A Landau-level droplet of nine bosons at L = 25 with contact repulsion: bounds from smaller clusters

Nine bosons in the plane are restricted to one Landau level, with orbitals of angular momentum 0, 1, 2, … and total angular momentum L = 25, which leaves 1,291 states. A pair of relative angular momentum m (even) has the energy V_m = 1 at m = 0 and 0 beyond. Bound the least interaction energy E.

Bounds are rounded outwards (lower ones down, upper ones up), the certificate's constant down, and the first term of each S(x) up. Gaps come from the printed numbers.

The energy is Σ V_m n_m, where n_m ≥ 0 is the mean number of pairs with that m, so conditions on the n_m bound it from below. The m of the 36 pairs sum to 9/2 times the part of L that isn't in the centre of mass, so Σ m n_m ≤ 9·25/2 = 112.5, a mean m ≤ 25/8. That allows n₂ = 36, so it gives only E ≥ 0.

The guiding-centre structure factor at wave number √x is a mean square. Averaged over directions, that says S(x) = 4.5 exp(x/2) + Σ n_m L_m(x) ≥ 0, with Laguerre's L_m. With the first term rounded up, that optimum has S(1.5) ≈ 9.53 + 36·(−0.875) ≈ −22.0. Imposing it at 19 points up to x = 5 gives 4.38, at n₀ ≈ 4.39, n₂ ≈ 21.89, n₆ ≈ 4.53 and n₈ ≈ 5.19 (rounded afterwards). The rounded certificate is V_m ≥ 0.5218 − 0.0925 m + 0.415 L_m(1.2) + 0.0625 L_m(1.5) for m = 0, 2, …, 24, so E ≥ 36·0.5218 − 0.0925·112.5 − 0.415·8.2 − 0.0625·9.53 ≥ 4.37. The unrounded certificate, which isn't printed, proves the stronger 4.38.

Clusters give another bound. Let e_k(M) be the least energy of k particles with angular momentum M. Any k of the nine have the same energy per pair as the whole, and a mean internal M ≤ 25(k − 1)/8, so the lower convex hull of e_k over all M ≤ 25 bounds that energy. Only M near the mean are listed, but the hull also takes in the others, bounded by diagonalization or by the hull for k − 1.
k = 3, mean M ≤ 25/4: the bound on e₃(6) is already 0, so there is no gain.
k = 4, mean M ≤ 75/8: for M = 5 to 14, e₄ ≥ 1.9999, 1.3818, 1.3749, 0.6635, 0.6635, 0.6635, 0.6635, 0, 0, 0. The hull rests on M = 8 and 12, so E ≥ (36/6)·[(21/32)·0.6635 + (11/32)·0] ≥ 2.61.
k = 5, mean M ≤ 25/2: for M = 8 to 17, e₅ ≥ 2.3764, 2.2579, 1.8005, 1.8005, 1.2296, 1.2296, 1.2296, 0.6294, 0.6294, 0.6294. The hull rests on M = 12 and 15, so E ≥ (36/10)·[(5/6)·1.2296 + (1/6)·0.6294] ≥ 4.06.
k = 6, mean M ≤ 125/8: for M = 11 to 20, e₆ ≥ 3.8344, 3.1281, 3.1281, 2.6938, 2.1429, 2.1429, 2.1429, 1.7095, 1.7095, 1.1409. The hull rests on M = 15 and 20, so E ≥ (36/15)·[(7/8)·2.1429 + (1/8)·1.1409] ≥ 4.84.
k = 7, mean M ≤ 75/4: for M = 14 to 23, e₇ ≥ 4.9103, 4.4471, 4.4471, 3.9812, 3.4194, 3.4194, 2.9656, 2.9656, 2.5902, 2.5469. The hull rests on M = 18 and 24, so E ≥ (36/21)·[(7/8)·3.4194 + (1/8)·2.029] ≥ 5.56.
k = 8, mean M ≤ 175/8: for M = 17 to 25, e₈ ≥ 6.7422, 5.9678, 5.9678, 5.3712, 5.0339, 4.9419, 4.5305, 4.0475, 4.0475. The hull rests on M = 18 and 24, so E ≥ (36/28)·[(17/48)·5.9678 + (31/48)·4.0475] ≥ 6.07.

From above, the best single configuration, in the orbitals 0⁴ 5⁵ (exponents are occupations), has n₀, n₂, …, n₁₄ ≈ 9.71, 13.87, 7.42, 1.17, 1.37, 2.46, 0, 0 and, from all its unrounded n_m, E ≤ 9.72. Diagonalization gives 6.69, 17.08, 3.71, 5.32, 2.60, 0.44, 0.14, 0.01 and E ≤ 6.70, with one unit of L in the centre of mass.
bound | largest matrix | E ≥ | gap/6.70 | time
pairs | 1 | 0.00 | 100% | –
pairs and S(x) | 1 | 4.38 | 35% | 9 ms
k = 3 | 16 | 0.00 | 100% | 10 ms
k = 4 | 47 | 2.61 | 61% | 20 ms
k = 5 | 141 | 4.06 | 39% | 30 ms
k = 6 | 612 | 4.84 | 28% | 0.3 s
k = 7 | 860 | 5.56 | 17% | 0.7 s
k = 8 | 1090 | 6.07 | 9.4% | 1 s

For L = 22 to 27, the best of these methods, rerun at each L, put E in [7.17, 7.85], [6.82, 7.26], [6.43, 6.70], [6.07, 6.70], [5.71, 6.31], [5.35, 5.90]. So it falls strictly on reaching L = 24, where the lowest state can't be a centre-of-mass excitation.